Freezing one spin at a time: a lower bound for a 14-site piece of the square lattice in the attractive Hubbard model

The sites, with one orbital each, lie on a square grid:

 1   2   3
 4   5   6
     7   8   9
        10  11  12
            13  14

The 18 nearest-neighbour bonds are 1–2–3, 4–5–6, 7–8–9, 10–11–12, 13–14, 1–4, 2–5, 3–6, 5–7, 6–8, 8–10, 9–11, 11–13 and 12–14. The Hamiltonian is H = −t Σ hᵢⱼ + U Σ nᵢ↑nᵢ↓, where hᵢⱼ = Σσ (c†ᵢσ cⱼσ + h.c.) hops along a bond. Here t = 1 and U = −4, so energies are in units of t.

We bound E₀, the lowest energy of this finite lattice model with 12 electrons, from below using only 14×14 matrices.

Bounds are rounded outwards (lower ones down, upper ones up), unless marked “about”. Gaps and percentages come from the printed numbers.

The one-electron levels are ±2.815, ±2.380, ±1.671, ±0.973, ±0.821 and 0 (four times), so 12 free electrons leave an open shell, with two in the four orbitals at 0. Minimizing the one-body part and the interaction separately gives about −41.32. From above, the best determinant found gives −31.668 and a matrix-product state of bond dimension 200 gives E₀ ≤ −32.666, a correlation energy of 0.998.

Every multiplet has a state with six electrons of each spin. Write H = H↑ + H↓, where H↑ has the up spins' one-body terms and half of the interaction. The down electrons don't move in H↑ (a Falicov–Kimball model), so its minimum is found by freezing them on six sites, lowering those by 2, and filling the lowest six levels. H↓ has the same minimum. There are 3,003 patterns, in 1,629 symmetry classes, and all were bounded in interval arithmetic in 0.09 s. These are the lowest eight and the highest two. A bond is cut if just one of its ends holds a frozen electron.

frozen on | equivalent patterns | bonds cut | moving electrons there | energy ≥
{1, 3, 5, 8, 11, 14} | 1 | 18 | 4.86 | −17.2052
{2, 4, 6, 7, 11, 14} | 1 | 16 | 4.81 | −16.9414
{1, 3, 5, 8, 12, 13} | 1 | 16 | 4.84 | −16.9113
{2, 4, 6, 8, 11, 14} | 1 | 16 | 4.86 | −16.8879
{3, 4, 5, 8, 11, 14} | 1 | 16 | 4.82 | −16.8736
{1, 5, 6, 8, 11, 14} | 1 | 15 | 4.75 | −16.8472
{1, 3, 5, 8, 11, 12} | 2 | 16 | 4.84 | −16.8448
{1, 2, 5, 8, 11, 14} | 1 | 15 | 4.74 | −16.8238
{2, 5, 7, 9, 11, 12} | 4 | 9 | 4.65 | −15.6253
{5, 7, 9, 11, 12, 14} | 4 | 8 | 4.36 | −15.6155

With {1, 3, 5, 8, 11, 14} frozen, the filled levels are −3.987, −3.581, −2.947, −2.395, −2.294 and −2, and the next is 0.000. No pattern cuts more than its 18 bonds. Before rounding, the filled levels add up to the table's first energy, so E₀ ≥ 2×(−17.2052) = −34.4104. That closes 80% of the distance from −41.32 to the upper bound and leaves 175% of the correlation energy.

Nothing yet makes the frozen and the moving electrons share one density, as the two spins do at Sᶻ = 0 in any multiplet. Adding Σ wᵢ(nᵢ↑ − nᵢ↓) to H↑ and subtracting it from H↓ leaves H unchanged, and keeps the halves mirror images. A moving electron now pays wᵢ and a frozen one −wᵢ. The table gives mean densities per spin and site for the pattern above, each rounded on its own, and tuned values of w, with w₁ = 0.

equivalent sites | frozen | moving | trial state | w
1 | 1 | 0.84 | 0.62 | 0
2 | 0 | 0.18 | 0.34 | 0.22
3 | 1 | 0.83 | 0.61 | 0.04
4 | 0 | 0.15 | 0.34 | 0.17
5 | 1 | 0.80 | 0.63 | −0.07
6 | 0 | 0.17 | 0.33 | 0.2
7 | 0 | 0.14 | 0.30 | 0.13
8 | 1 | 0.77 | 0.65 | 0.04
9, 10 | 0 | 0.12 | 0.20 | 0.46
11 | 1 | 0.78 | 0.66 | 0.11
12, 13 | 0 | 0.13 | 0.23 | 0.43
14 | 1 | 0.84 | 0.66 | 0.09

lowest patterns now | bonds cut | filled levels' sum ≥ | Σw over the pattern | energy ≥
{1, 3, 5, 8, 11, 14} | 18 | −16.7121 | 0.21 | −16.9221
{2, 4, 6, 7, 11, 14} | 16 | −16.0011 | 0.92 | −16.9211
{2, 4, 6, 7, 9, 12} | 14 | −15.3110 | 1.61 | −16.9210
{2, 4, 6, 9, 12, 13} | 14 | −14.9835 | 1.91 | −16.8935
{2, 4, 6, 9, 10, 12} | 14 | −14.9331 | 1.94 | −16.8731
{2, 4, 6, 7, 9, 14} | 14 | −15.5802 | 1.27 | −16.8502

So E₀ ≥ 2×(−16.9221) = −33.8442, and the gap shrinks by 32%, to 118% of the correlation energy. For other U and electron numbers N the same steps give:

U | N | a lowest pattern at w = 0 | bonds cut | E₀ ≥ | with tuned w | E₀ ≤ (determinant)
0.5 | 12 | {6, 7, 9, 10, 12, 13} | 13 | −16.494 | −16.330 | −16.145
2 | 12 | {6, 7, 9, 10, 12, 13} | 13 | −14.498 | −13.944 | −12.741
4 | 12 | {4, 7, 9, 10, 12, 13} | 12 | −12.662 | −11.873 | −9.312
8 | 12 | {3, 9, 10, 12, 13, 14} | 8 | −10.612 | −9.806 | −6.436
16 | 12 | {1, 4, 7, 12, 13, 14} | 6 | −9.355 | −8.623 | −5.335
−4 | 6 | {5, 8, 11} | 12 | −19.714 | −18.984 | −17.574
−4 | 8 | {3, 5, 8, 11} | 14 | −24.679 | −24.107 | −22.273
−4 | 10 | {3, 5, 8, 11, 14} | 16 | −29.566 | −29.024 | −26.972
−4 | 14 | {1, 3, 5, 8, 11, 12, 13} | 16 | −37.990 | −37.990 | −35.150
−4 | 16 | {2, 4, 6, 7, 9, 10, 12, 13} | 18 | −42.411 | −41.845 | −39.668
−4 | 18 | {1, 2, 4, 6, 7, 9, 10, 12, 13} | 16 | −45.566 | −45.024 | −42.972